Certified correlations of the spin-½ Heisenberg J₁–J₂ chain

Each site n ∈ ℤ has a spin Sₙ of length ½ (ħ = 1), and

H = Σₙ [Sₙ·Sₙ₊₁ + 0.5 Sₙ·Sₙ₊₂].

Bound the mean of O = Sₙ·Sₙ₊₂, averaged over n, in every ground state, and then other correlations.

Bounds, including those on probabilities, are rounded outwards (lower ones down, upper ones up). Widths and probabilities come from the printed bounds.

The spectrum of O runs from −0.75 to 0.25. A matrix-product state of bond dimension χ = 2 has energy at most U = −0.374999 per site. A ground state of H is a trial state for H + tΣₙO, so if that operator's energy is at least L(t), then t⟨O⟩ ≥ L(t) − U.

For t = 0.25, that operator is the sum of the translates of

K = 0.15 S₁·S₂ + 0.35 S₂·S₃ + 0.35 S₃·S₄ + 0.15 S₄·S₅ + 0.35 S₁·S₃ + 0.05 S₂·S₄ + 0.35 S₃·S₅.

The sectors of K begin at −(29 + 2√10)/80 ≈ −0.442 for total spin ½, −0.4375 for 3/2 and 0.4375 for 5/2. So ⟨O⟩ ≥ (−0.442 + 0.374999)/0.25 ≥ −0.269.

For t = −0.25, take

K = (1/6) S₁·S₂ + (1/3) S₂·S₃ + (1/3) S₃·S₄ + (1/6) S₄·S₅ + (1/12) S₁·S₃ + (1/12) S₂·S₄ + (1/12) S₃·S₅.

The sectors of K begin at −(8 + √145)/48 ≈ −0.418 for total spin ½, −13/48 ≈ −0.271 for 3/2 and 0.3125 for 5/2. So ⟨O⟩ ≤ (−0.418 + 0.374999)/(−0.25) ≤ 0.173.

Averaged over translations, any state's density matrix on S₁…S₉ has equal marginals on its first and last eight spins. Minimizing the energy over all such matrices, at round values of t picked with hindsight from the optimization below, gives:

t | L(t) | ⟨O⟩
−0.002 | −0.375092 | ≤ 0.047
−0.001 | −0.375045 | ≤ 0.046
−0.0005 | −0.375023 | ≤ 0.048
0.001 | −0.375051 | ≥ −0.052
0.002 | −0.375101 | ≥ −0.051
0.005 | −0.37526 | ≥ −0.053

With t optimized for each side (in places only coarsely), and shown rounded, the interval closes as follows. Each row rests on separate certificates, which are not printed. At infinite t, H drops out, which leaves a bound on O alone, such as an end of its spectrum. Widths are fractions of the operator's spectral range.

cluster | L(0) | best t found (lower, upper) | ⟨O⟩ | width | time
S₁S₂S₃ | −0.375001 | ∞, −∞ | −0.75 to 0.25 | 100% | 0.03 s
S₁…S₄ | −0.375001 | ∞, −∞ | −0.75 to 0.25 | 100% | 0.04 s
S₁…S₅ | −0.375001 | 0.16, −0.0032 | −0.251 to 0.151 | 40% | 0.07 s
S₁…S₆ | −0.375001 | 0.29, −0.0032 | −0.251 to 0.151 | 40% | 0.08 s
S₁…S₇ | −0.375001 | 0.0036, −0.0015 | −0.108 to 0.085 | 19% | 0.1 s
S₁…S₈ | −0.375001 | 0.0036, −0.0015 | −0.108 to 0.085 | 19% | 0.3 s
S₁…S₉ | −0.375001 | 0.0026, −0.0010 | −0.051 to 0.046 | 9.7% | 2 s

Without any U, S₁…S₉ allows −0.468 to 0.25; with U = −0.187 (χ = 1), −0.468 to 0.25.

The same method bounds other means. The last two columns, from the density matrix that gives L(0) and from the trial state, are uncertified.

operator | spectral range | proved on S₁…S₉ | width | at L(0) | trial state
Sₙ·Sₙ₊₁ | 1 | −0.398 to −0.349 | 4.9% | −0.367 | −0.375
Sₙ·Sₙ₊₂ | 1 | −0.051 to 0.046 | 9.7% | −0.016 | 0.000

These averages over n have consequences. The spins Sₙ and Sₙ₊₁ are entangled for at least some n, as −0.349 < −0.25, the limit for separable states, and form a singlet with mean probability 59.9 to 64.8%. The sign of ⟨Sₙ·Sₙ₊₂⟩ stays open.